Onsager's lower bound for No⁶⁷⁺

No⁶⁷⁺ (bromine-like nobelium) has 35 electrons and a fixed nucleus, with H = Σᵢ(−½∇ᵢ² − 102/rᵢ) + W (continuum, nonrelativistic, atomic units), where W sums 1/rᵢⱼ over 595 pairs. Bound its lowest energy E by replacing W with a one-electron potential.

Bounds are rounded outwards (lower ones down, upper ones up). Gaps and percentages come from the printed numbers.

The Hartree–Fock determinant [Ar] 3d¹⁰ 4s² 4p⁵ ²P° gives E ≤ −28855. Its repulsion, 4315, is a spherical Hartree energy of 4656 less X = 341 for exchange and self-interaction. Dropping W leaves hydrogenic shells with 2, 8, 18 and 7 electrons, so E ≥ −102²(2/2 + 8/8 + 18/18 + 7/32) ≥ −33488.

Smear each electron into a unit cloud ∝ exp(−|x − xᵢ|²/s²). By Newton's theorem two clouds repel by at most 1/rᵢⱼ, and the 35 clouds minus any screening charge σ have positive Coulomb energy, a square that we drop. If σ is a sum of Gaussians with charges q and radii a,

W ≥ Σᵢu(rᵢ) − D,  u(r) = Σq erf(r/√(a² + s²))/r − 1/(√(2π)s),  D = ΣΣqq′/√(π(a² + a′²)).

The electrons are now independent, so E is at least the sum of the 35 lowest levels of −½∇² − 102/r + u, less D. One Gaussian, with q = 31.2, a = 0.093 and s = 0.031, makes u = 31.2 erf(r/√0.00961)/r − 1/(0.031√(2π)) and D = 31.2²/(0.093√(2π)) ≤ 4175.77. Sturm counts bound the levels from below, per electron: 1s² −4859.27, 2s² −997.10, 2p⁶ −985.94, 3s² −371.88, 3p⁶ −361.43, 3d¹⁰ −337.15, 4s² −200.23, 4p⁵ −195.48, so E ≥ −25290.08 − 4175.77 ≥ −29466.

Mean radii run from 0.015 to 0.28, so let each electron take, at each r, the allowed s that makes u largest. Each row refits the parameters (the first four rows start from the later ones), and its gap is measured from −28855.

Gaussians in σ | total charge | allowed widths | E ≥ | gap | gap/X | seconds
1 | 31.2 | 0.031 | −29466 | 611 | 1.79 | 1
4 | 34.9 | 0.028 | −29375 | 520 | 1.52 | 0.9
4 | 34.99 | 0.018, 0.046 | −29248 | 393 | 1.15 | 1
4 | 35.01 | 0.016, 0.033, 0.071 | −29216 | 361 | 1.06 | 1
1 | 30.3 | all | −29345 | 490 | 1.44 | 0.7
2 | 33.3 | all | −29192 | 337 | 0.988 | 1
3 | 34.7 | all | −29178 | 323 | 0.947 | 2
4 | 35 | all | −29176 | 321 | 0.941 | 3

Of the first row's gap, more Gaussians alone remove 15%, free widths alone 20%, and both 47%.

With the single width 0.028, (q, a) = (1, 0.03), (5.1, 0.041), (17.9, 0.099), (10.9, 0.22) gives D ≤ 4291.11 and, per electron, the lower bounds 1s² −4828.51, 2s² −990.56, 2p⁶ −974.57, 3s² −369.39, 3p⁶ −359.34, 3d¹⁰ −337.55, 4s² −193.02, 4p⁵ −188.22, so E ≥ −25083.02 − 4291.11 ≥ −29375.

The last row's (q, a) = (1.7, 0.014), (5.5, 0.039), (16.9, 0.1), (10.9, 0.23) gives D ≤ 4499.61 (the unrounded sum of self-energies near 82.4, 309, 1139, 206 and cross terms near 255, 321, 90.7, 977, 290, 829). At a few radii, with one term for each Gaussian and the smeared electron's self-energy last, adding the terms as rounded:

r | best s | u(r) | screened charge 102 − ru
0.01 | 0.010 | 100 + 151 + 189 + 53 − 40 = 453 | 97.5
0.02 | 0.013 | 73 + 140 + 187 + 53 − 31 = 422 | 93.6
0.05 | 0.022 | 33.8 + 97.4 + 172.4 + 52.4 − 18.1 = 337.9 | 85.1
0.1 | 0.036 | 17.0 + 54.6 + 138.0 + 49.8 − 11.1 = 248.3 | 77.2
0.2 | 0.070 | 8.5 + 27.5 + 82.8 + 41.5 − 5.7 = 154.6 | 71.1
0.5 | 0.21 | 3.40 + 10.99 + 33.72 + 21.29 − 1.90 = 67.50 | 68.3

Its lowest levels, beside those of the bare nucleus:

subshell | electrons | −102²/2n² | level ≥ | running sum
1s | 2 | −5202 | −4763.89 | −9527.78
2s | 2 | −1301 | −978.10 | −11483.98
2p | 6 | −1301 | −956.72 | −17224.30
3s | 2 | −578 | −363.71 | −17951.72
3p | 6 | −578 | −353.33 | −20071.70
3d | 10 | −578 | −334.01 | −23411.80
4s | 2 | −325 | −184.07 | −23779.94
4p | 5 | −325 | −179.22 | −24676.04

So E ≥ −24676.04 − 4499.61 ≥ −29176, and the gap of 321 is 1.1% of the upper bound's size and 7.4% of the repulsion. Deleting each Gaussian in turn, without refitting, costs 70, 321, 1180 and 205.

Evaluating each step in the determinant splits the gap (uncertified):

source | first row | last row
smearing | 294.0 | 141.4
square: clouds about their spherical mean | 225.6 | 176.7
square: that mean minus σ | 83.3 | 0.4
the rest: orbital relaxation, mesh and rounding | 8.1 | 2.5

The hole energy, u minus the potential of σ, stands in for exchange. Per electron:

orbital | ⟨r⟩ | s there | exchange | hole energy | ratio
1s | 0.015 | 0.011 | −36.0 | −55.4 | 1.5
2s | 0.062 | 0.025 | −14.9 | −26.0 | 1.7
2p | 0.052 | 0.023 | −14.9 | −28.9 | 1.9
3s | 0.15 | 0.051 | −7.38 | −13.4 | 1.8
3p | 0.14 | 0.048 | −7.25 | −14.3 | 2.0
3d | 0.12 | 0.042 | −7.02 | −15.3 | 2.2
4s | 0.28 | 0.10 | −3.27 | −6.94 | 2.1
4p | 0.28 | 0.10 | −3.00 | −7.21 | 2.4

Summed over the determinant's electrons, hole energies overshoot exchange by 39, 106, 137 and 28 in shells n = 1, 2, 3 and 4. The gap is 1.8 times the 4p orbital's binding energy, 177.